Completing the square for a well between two plateaus

(a) A particle on the line has H = −d²/dx² + V with V = 8 tanh⁴x + 2 tanh x (ħ²/2m = 1). E₀ is its lowest energy. Bound E₀ from below by factorizing H, and from above by a trial state.
(b) As in (a), with V = 20 tanh⁴x + 2 tanh x.
(c) As in (a), with V = 60 tanh⁴x + 2 tanh x.

Bounds are rounded outwards (lower ones down, upper ones up). Gaps, and the percentages by which bounds miss, come from the rounded numbers as printed.

(a) Put t = tanh x ∈ (−1, 1), so that t′ = 1 − t² and V = 8t⁴ + 2t, which tends to 6 on the left and 10 on the right.

For real W(x), integrating ‖ψ′ + Wψ‖² by parts gives H = A†A + U, with A = d/dx + W and U = V + W′ − W². As A†A ≥ 0, E₀ ≥ inf U, and a number lies under U if the difference can be written with no negative term.

With W = at, U = 8t⁴ − (a² + a)t² + 2t + a, and inf U is largest near a = 1.23. For W = t,
  W′ = 1 − t² and W² = t²
  U = 8t⁴ − 2t² + 2t + 1
  U = (t + 1/2)²[8(t − 1/2)² + 2] ≥ 0
so E₀ ≥ 0.

With W = bt + a, U = 8t⁴ − (b² + b)t² + (2 − 2ab)t + b − a², and inf U is largest near a = 0.569 and b = 1.76. For W = 2t + 1/2,
  W′ = 2 − 2t² and W² = 4t² + 2t + 1/4
  U = 8t⁴ − 6t² + 7/4
  U − 5/8 = 8t⁴ − 6t² + 9/8 = 8(t² − 3/8)² ≥ 0
so E₀ ≥ 5/8 = 0.625.

With W = kt³ + bt + a, U = −k²t⁶ + (−2bk − 3k + 8)t⁴ − 2akt³ + (−b² − b + 3k)t² + (2 − 2ab)t + b − a², and inf U is largest near a = 0.532, b = 1.56 and k = 0.905. For W = 9t³/10 + 31t/20 + 1/2,
  W′ = −27t⁴/10 + 23t²/20 + 31/20 and W² = 81t⁶/100 + 279t⁴/100 + 9t³/10 + 961t²/400 + 31t/20 + 1/4
  U = −81t⁶/100 + 251t⁴/100 − 9t³/10 − 501t²/400 + 9t/20 + 13/10
  U − 101/100 = (t + 1/2)²[(t − 5/6)²[(1 − t)(81t/100 + 27/20) + 43/200] + (853/36000 − 13t/600)] + (1331/8000)(t + 3/11)² ≥ 0
so E₀ ≥ 101/100 = 1.01.

Upper bound. The mean energy of any trial state is at least E₀. Take ψ = φ = e^(−x/2) sech²x, so that ψ′/φ = −2t − 1/2. Averaging over the normalized φ², (n + 4)⟨tⁿ⁺¹⟩ = n⟨tⁿ⁻¹⟩ − ⟨tⁿ⟩, so ⟨t⟩ = −1/4, ⟨t²⟩ = 1/4 and ⟨t⁴⟩ = 1/8. Then
  kinetic = ⟨4t² + 2t + 1/4⟩ = 1 − 1/2 + 1/4 = 3/4
  potential = ⟨8t⁴ + 2t⟩ = 1 − 1/2 = 1/2
and E₀ ≤ 3/4 + 1/2 = 5/4 = 1.25.

So 1.010 ≤ E₀ ≤ 1.250, a gap of 13% of the zero-point energy (1.82). Numerically (uncertified) E₀ ≈ 1.2235. On the same scale the lower bounds 0.000, 0.625 and 1.010 miss it by 67%, 33% and 12%, and the upper by 1.5%. In the numerical state, and for the last W, ⟨A†A⟩ makes up 2% of E₀ − 101/100 and ⟨U − 101/100⟩ the other 98%.

(b) Put t = tanh x ∈ (−1, 1), so that t′ = 1 − t² and V = 20t⁴ + 2t, which tends to 18 on the left and 22 on the right.

With W = at, U = 20t⁴ − (a² + a)t² + 2t + a, and inf U is largest near a = 1.97. For W = 2t,
  W′ = 2 − 2t² and W² = 4t²
  U = 20t⁴ − 6t² + 2t + 2
  U − 7/10 = 20t⁴ − 6t² + 2t + 13/10 = 20(t² − 1/5)² + 2(t + 1/2)² ≥ 0
so E₀ ≥ 7/10 = 0.7.

With W = bt + a, U = 20t⁴ − (b² + b)t² + (2 − 2ab)t + b − a², and inf U is largest near a = 0.421 and b = 2.37. For W = 2t + 1/2,
  W′ = 2 − 2t² and W² = 4t² + 2t + 1/4
  U = 20t⁴ − 6t² + 7/4
  U − 13/10 = 20t⁴ − 6t² + 9/20 = 20(t² − 3/20)² ≥ 0
so E₀ ≥ 13/10 = 1.3.

Upper bound. Take ψ = φ = e^(−2x/5) sech³x, so that ψ′/φ = −3t − 2/5. Averaging over the normalized φ², (n + 6)⟨tⁿ⁺¹⟩ = n⟨tⁿ⁻¹⟩ − (4/5)⟨tⁿ⟩, so ⟨t⟩ = −2/15, ⟨t²⟩ = 83/525 and ⟨t⁴⟩ = 107/1875. Then
  kinetic = ⟨9t² + 12t/5 + 4/25⟩ = 249/175 − 8/25 + 4/25 = 221/175
  potential = ⟨20t⁴ + 2t⟩ = 428/375 − 4/15 = 328/375
and E₀ ≤ 221/175 + 328/375 = 5611/2625 < 2.14.

So 1.30 ≤ E₀ ≤ 2.14, a gap of 33% of the zero-point energy (2.54). Numerically (uncertified) E₀ ≈ 2.099. On the same scale the lower bounds 0.70 and 1.30 miss it by 55% and 31%, and the upper by 1.6%. In the numerical state, and for the last W, ⟨A†A⟩ makes up 30% of E₀ − 13/10 and ⟨U − 13/10⟩ the other 70%.

(c) Put t = tanh x ∈ (−1, 1), so that t′ = 1 − t² and V = 60t⁴ + 2t, which tends to 58 on the left and 62 on the right.

With W = at, U = 60t⁴ − (a² + a)t² + 2t + a, and inf U is largest near a = 3.20. For W = 3t,
  W′ = 3 − 3t² and W² = 9t²
  U = 60t⁴ − 12t² + 2t + 3
  U − 5/3 = 60t⁴ − 12t² + 2t + 4/3 = 60(t² − 1/8)² + 3(t + 1/3)² + 1/16 ≥ 0
so E₀ ≥ 5/3 > 1.66.

With W = bt³ + at, U = −b²t⁶ + (−2ab − 3b + 60)t⁴ + (−a² − a + 3b)t² + 2t + a, and inf U is largest near a = 3.15 and b = 4.28. For W = 4t³ + 3t,
  W′ = −12t⁴ + 9t² + 3 and W² = 16t⁶ + 24t⁴ + 9t²
  U = −16t⁶ + 24t⁴ + 2t + 3
  U − 5/2 = −16t⁶ + 24t⁴ + 2t + 1/2 = (t + 1/4)²[(t − 1/4)²[16(t + 1)(1 − t) + 6] + 29/16] + (t + 35/64)² + 7/4096 ≥ 0
so E₀ ≥ 5/2 = 2.5.

Upper bound. Take ψ = φ = e^(−x/3) (sech x)^(14/3), so that ψ′/φ = −14t/3 − 1/3. Averaging over the normalized φ², (n + 28/3)⟨tⁿ⁺¹⟩ = n⟨tⁿ⁻¹⟩ − (2/3)⟨tⁿ⟩, so ⟨t⟩ = −1/14, ⟨t²⟩ = 22/217 and ⟨t⁴⟩ = 113/4403. Then
  kinetic = ⟨196t²/9 + 28t/9 + 1/9⟩ = 616/279 − 2/9 + 1/9 = 65/31
  potential = ⟨60t⁴ + 2t⟩ = 6780/4403 − 1/7 = 6151/4403
and E₀ ≤ 65/31 + 6151/4403 < 3.50.

So 2.50 ≤ E₀ ≤ 3.50, a gap of 27% of the zero-point energy (3.73). Numerically (uncertified) E₀ ≈ 3.425. On the same scale the lower bounds 1.66 and 2.50 miss it by 47% and 25%, and the upper by 2.0%. In the numerical state, and for the last W, ⟨A†A⟩ makes up 8% of E₀ − 5/2 and ⟨U − 5/2⟩ the other 92%.